The spin of six strongly repelling electrons on a seven-site cluster with nine bonds

The seven sites have one orbital each, and the nine bonds are 1–2–3, 4–5–6–7, 1–3, 1–4, 1–7 and 4–7. The Hamiltonian is H = −t Σ hᵢⱼ + U Σ nᵢ↑nᵢ↓, where hᵢⱼ = Σσ (c†ᵢσ cⱼσ + h.c.) hops along a bond. Here t = 1, so energies are in units of t.

This finite Hubbard model holds six electrons, and E(S) is its lowest energy with total spin S. Which spin does the ground state have at large U, and from which U on can that be proved?

Each U that suffices for the proof is rounded up, as are bounds marked ≤. Ratios come from the printed numbers.

The one-electron levels are −2.7757, −1.5892, −0.2763, 0, 1, 1.6412 and 2. The fully polarized state fills the lowest six, for an energy of −2.0000 at any U. There is one hole, and the product of the matrix elements −t is negative around the loop through sites 1, 2 and 3, so Nagaoka's sign condition fails. Let T be the hopping, P project on states with no doubly occupied site, and Q = 1 − P. At U = ∞ only PTP is left.

S | multiplets in P | in Q | lowest of T | lowest of PTP
0 | 35 | 455 | −9.2824 | −2.6897
1 | 63 | 525 | −9.0061 | −2.7503
2 | 35 | 105 | −6.4169 | −2.5649
3 | 7 | 0 | −2.0000 | −2.0000

The triplet wins at U = ∞, and since that state feels no repulsion, its energy E* ≈ −2.7503 is an upper bound at every U. For another spin, let γ be the height of PTP above E*, and κ the depth of T below E*, so that Q(H − E*)Q ≥ U − κ. With B = QTP, the Schur complement shows that this spin lies above E* once U > κ + ‖B(PTP − E*)⁻¹B†‖, and more crudely once U > κ + ‖B‖²/γ. For S = 0 the crude value is about 6.5321 + 22.44/0.0606. Keeping all of QHQ gives the exact U at which the spin passes E*. Each value is rounded up and verified (0.1 s in all), and covers every larger U. S = 3 has no states in Q, and stays above E*.

S | κ | γ | ‖B‖² | U that suffices: crude | with the resolvent | with all of QHQ
0 | 6.5321 | 0.0606 | 22.44 | 377 | 336 | 329
2 | 3.6666 | 0.1854 | 12.35 | 70.3 | 65.2 | 60.4

So the ground state is a triplet for every U ≥ 329. The crude test asks for 1.15 times that, and the resolvent for 1.02 times. The triplet's own energy is lower at finite U, and an upper bound found at one U holds for all smaller U. Using it in place of E* extends the proof a step at a time.

from U | E(1) ≤ | first other spin to reach it | proved down to U
329 | −2.8006 | 0 | 180
180 | −2.8422 | 0 | 131
131 | −2.8766 | 0 | 107
107 | −2.9048 | 0 | 92.8
92.8 | −2.9284 | 0 | 83.6
83.6 | −2.9479 | 0 | 77.3
77.3 | −2.9640 | 0 | 72.8
72.8 | −2.9771 | 0 | 69.4

Together these prove S = 1 for all U ≥ 69.4, where we stop. Uncertified values of E(S) − E*, for the spins that depend on U, are:

U | S = 0 | S = 1 | S = 2
10 | −1.764 | −1.542 | −0.845
20 | −0.917 | −0.808 | −0.361
50 | −0.338 | −0.329 | −0.038
100 | −0.139 | −0.165 | 0.073
200 | −0.039 | −0.083 | 0.129
500 | 0.021 | −0.033 | 0.163
1000 | 0.041 | −0.017 | 0.174

Other electron numbers N < 7 go the same way.

N | E* | other S | κ | γ | ‖B‖² | U with the resolvent | with all of QHQ
2 | −4.5776 (S = 0) | 1 | −0.2127 | 0.2127 | 0.00 | 0 | 0
3 | −5.4159 (S = 1/2) | 3/2 | −0.7747 | 0.7747 | 0.00 | 0 | 0
4 | −5.2763 (S = 0) | 1 | 2.1406 | 0.4222 | 13.06 | 23.7 | 19
4 | the same | 2 | −0.6351 | 0.6351 | 0.00 | 0 | 0
5 | −4.3258 (S = 3/2) | 1/2 | 4.6803 | 0.1369 | 19.68 | 120 | 113
5 | the same | 5/2 | −0.6846 | 0.6846 | 0.00 | 0 | 0